Cluster expansion of a lattice gas on the edge-decorated honeycomb lattice: how to share the energy among clusters

The infinite edge-decorated honeycomb lattice has sites (2,0), (0,2) of type A and (3,0), (1,1), (0,3) of type B, repeated with periods (2,2) and (−2,4), with metric R² = x² + xy + y². Each site has an occupation n = 0 or 1, and H = Σ V nᵢnⱼ + Σ W nᵢnⱼnₖ − Σ μ nᵢ, counting each pair once, with couplings labelled by symmetry class. W₁ acts on every image of the triangle (2,0), (3,0), (1,1) (6/5 per site). W₂ acts on every image of the straight row (2,0), (1,1), (0,2) (3/5 per site).

class | R² | example | pairs per site
1 | 1 | (2,0) to (1,1), A–B | 6/5

Bound the ground-state energy per site, E₀, for (V₁, W₁, W₂, μ) = (3, 1, 1, 8), (20, −9, 9, 45) and (−20, 8, 10, 33).

With spatial averages θ = ⟨n⟩, P = ⟨nᵢnⱼ⟩ and T = ⟨nᵢnⱼnₖ⟩, the energy per site is E = (6/5)V₁P₁ + (6/5)W₁T₁ + (3/5)W₂T₂ − (2/5)μθ_A − (3/5)μθ_B. If a cluster's energy ε averages to E over its symmetry images, then E₀ ≥ min ε. Equal shares divide each coefficient by the number of such terms in the cluster. Optimized shares, from a linear program, move weight between terms that are congruent under the lattice's symmetries. Consistent marginals also allow differences of congruent products that are not in H, which average to zero too. Every bound is checked exactly on all states. The clusters need not be nested, and a site's letter also stands for its value.

sites | cluster | terms in θ_A, θ_B, P₁, T₁, T₂ | states up to symmetry
7 | a (2,−2), b (2,−1), c (2,0), d (3,0), e (4,0), f (1,1), g (0,2) | 4, 3, 6, 3, 3 | 40
9 | a (2,−2), b (2,−1), c (2,0), d (3,0), e (4,0), f (1,1), g (−1,2), k (0,2), l (0,3) | 4, 5, 8, 6, 3 | 288
12 | a (2,0), b (3,0), c (4,0), d (1,1), e (4,1), f (0,2), g (4,2), k (0,3), l (3,3), m (0,4), o (1,4), p (2,4) | 6, 6, 12, 6, 6 | 414

The 7-site cluster can be checked by hand. The table below lists its states up to symmetry, with their sums of the terms in θ_A, θ_B, P₁, T₁, T₂, and their energies.
For (3, 1, 1, 8), equal shares for (θ_A, θ_B, P₁, T₁, T₂) are (−4/5, −8/5, 3/5, 2/5, 1/5), which gives ε₁ ≥ −27/5. Adding (1/5)(ab + de + fg) − (1/5)(bc + cd + cf), which averages to 0, gives ε₁′ ≥ −24/5.
For (20, −9, 9, 45), equal shares are (−9/2, −9, 4, −18/5, 9/5), which gives ε₂ ≥ −303/10. Adding −(3/10)(ab + de + fg) + (3/10)(bc + cd + cf), which averages to 0, gives ε₂′ ≥ −147/5.
For (−20, 8, 10, 33), equal shares are (−33/10, −33/5, −4, 16/5, 2), which gives ε₃ ≥ −417/10. Adding (1/10)(ab + de + fg) − (1/10)(bc + cd + cf), which averages to 0, gives ε₃′ ≥ −207/5.

abcdefg | sums of its terms | 5ε₁ | 5ε₁′ | 10ε₂ | 10ε₂′ | 10ε₃ | 10ε₃′
0000000 | 0, 0, 0, 0, 0 | 0 | 0 | 0 | 0 | 0 | 0
0000001 | 1, 0, 0, 0, 0 | −4 | −4 | −45 | −45 | −33 | −33
0000010 | 0, 1, 0, 0, 0 | −8 | −8 | −90 | −90 | −66 | −66
0000011 | 1, 1, 1, 0, 0 | −9 | −8 | −95 | −98 | −139 | −138
0000101 | 2, 0, 0, 0, 0 | −8 | −8 | −90 | −90 | −66 | −66
0000110 | 1, 1, 0, 0, 0 | −12 | −12 | −135 | −135 | −99 | −99
0000111 | 2, 1, 1, 0, 0 | −13 | −12 | −140 | −143 | −172 | −171
0001010 | 0, 2, 0, 0, 0 | −16 | −16 | −180 | −180 | −132 | −132
0001011 | 1, 2, 1, 0, 0 | −17 | −16 | −185 | −188 | −205 | −204
0001111 | 2, 2, 2, 0, 0 | −18 | −16 | −190 | −196 | −278 | −276
0010000 | 1, 0, 0, 0, 0 | −4 | −4 | −45 | −45 | −33 | −33
0010001 | 2, 0, 0, 0, 0 | −8 | −8 | −90 | −90 | −66 | −66
0010010 | 1, 1, 1, 0, 0 | −9 | −10 | −95 | −92 | −139 | −140
0010011 | 2, 1, 2, 0, 1 | −9 | −9 | −82 | −82 | −192 | −192
0010101 | 3, 0, 0, 0, 0 | −12 | −12 | −135 | −135 | −99 | −99
0010110 | 2, 1, 1, 0, 0 | −13 | −14 | −140 | −137 | −172 | −173
0010111 | 3, 1, 2, 0, 1 | −13 | −13 | −127 | −127 | −225 | −225
0011010 | 1, 2, 2, 1, 0 | −12 | −14 | −181 | −175 | −213 | −215
0011011 | 2, 2, 3, 1, 1 | −12 | −13 | −168 | −165 | −266 | −267
0011111 | 3, 2, 4, 1, 2 | −12 | −12 | −155 | −155 | −319 | −319
0100101 | 2, 1, 0, 0, 0 | −16 | −16 | −180 | −180 | −132 | −132
0100110 | 1, 2, 0, 0, 0 | −20 | −20 | −225 | −225 | −165 | −165
0100111 | 2, 2, 1, 0, 0 | −21 | −20 | −230 | −233 | −238 | −237
0101010 | 0, 3, 0, 0, 0 | −24 | −24 | −270 | −270 | −198 | −198
0101011 | 1, 3, 1, 0, 0 | −25 | −24 | −275 | −278 | −271 | −270
0101111 | 2, 3, 2, 0, 0 | −26 | −24 | −280 | −286 | −344 | −342
0110101 | 3, 1, 1, 0, 0 | −17 | −18 | −185 | −182 | −205 | −206
0110110 | 2, 2, 2, 1, 0 | −16 | −18 | −226 | −220 | −246 | −248
0110111 | 3, 2, 3, 1, 1 | −16 | −17 | −213 | −210 | −299 | −300
0111010 | 1, 3, 3, 3, 0 | −13 | −16 | −303 | −294 | −255 | −258
0111011 | 2, 3, 4, 3, 1 | −13 | −15 | −290 | −284 | −308 | −310
0111111 | 3, 3, 5, 3, 2 | −13 | −14 | −277 | −274 | −361 | −362
1000101 | 3, 0, 0, 0, 0 | −12 | −12 | −135 | −135 | −99 | −99
1000111 | 3, 1, 1, 0, 0 | −17 | −16 | −185 | −188 | −205 | −204
1001111 | 3, 2, 2, 0, 0 | −22 | −20 | −235 | −241 | −311 | −309
1010101 | 4, 0, 0, 0, 0 | −16 | −16 | −180 | −180 | −132 | −132
1010111 | 4, 1, 2, 0, 1 | −17 | −17 | −172 | −172 | −258 | −258
1011111 | 4, 2, 4, 1, 2 | −16 | −16 | −200 | −200 | −352 | −352
1101111 | 3, 3, 3, 0, 0 | −27 | −24 | −285 | −294 | −417 | −414
1111111 | 4, 3, 6, 3, 3 | −13 | −13 | −264 | −264 | −414 | −414

For (3, 1, 1, 8), take vacancies on type A and particles on type B. Its moments (θ_A, θ_B, P₁, T₁, T₂) are (0, 1, 0, 0, 0), so E₀ ≤ −24/5. The table gives a lowest state of each cluster under equal shares, and its lower bounds. Gaps, in brackets, are relative to the ordering energy (a uniformly random configuration’s energy minus this one’s), −23/8 + 24/5 = 77/40. Consistent marginals gain nothing over optimized shares on these clusters. An entry “same” repeats the bound to its left.

sites | lowest state | equal | optimized
7 | 1101111 | −27/5 (31%) | −24/5
9 | 110111101 | −11/2 (36%) | −24/5
12 | 010110011010 | −24/5 | same

So E₀ = −24/5. On 7 sites equal shares pick 1101111, which, averaged over the cluster's symmetries, gives ⟨bc⟩ = 0 but ⟨ab⟩ = 1, although these are congruent.

For (20, −9, 9, 45), take vacancies only where x − y ≡ 1 mod 3 (5-site cell). Its moments are (1/2, 1, 1/2, 1/2, 0), so E₀ ≤ −147/5. Gaps, in brackets, are relative to the ordering energy, −687/40 + 147/5 = 489/40. Consistent marginals gain nothing over optimized shares on these clusters.

sites | lowest state | equal | optimized
7 | 0111010 | −303/10 (7.4%) | −147/5
9 | 110111111 | −309/10 (12%) | −147/5
12 | 011111011011 | −147/5 | same

So E₀ = −147/5.

For (−20, 8, 10, 33), take the full lattice. Its moments are (1, 1, 1, 1, 1), so E₀ ≤ −207/5. Gaps, in brackets, are relative to the ordering energy, −411/20 + 207/5 = 417/20. Consistent marginals gain nothing over optimized shares on these clusters.

sites | lowest state | equal | optimized
7 | 1101111 | −417/10 (1.4%) | −207/5
9 | 111111111 | −207/5 | same
12 | 111111111111 | −207/5 | same

So E₀ = −207/5.

The linear programs for the two largest clusters took 0.1 s on 9 sites and 0.1 s on 12 sites.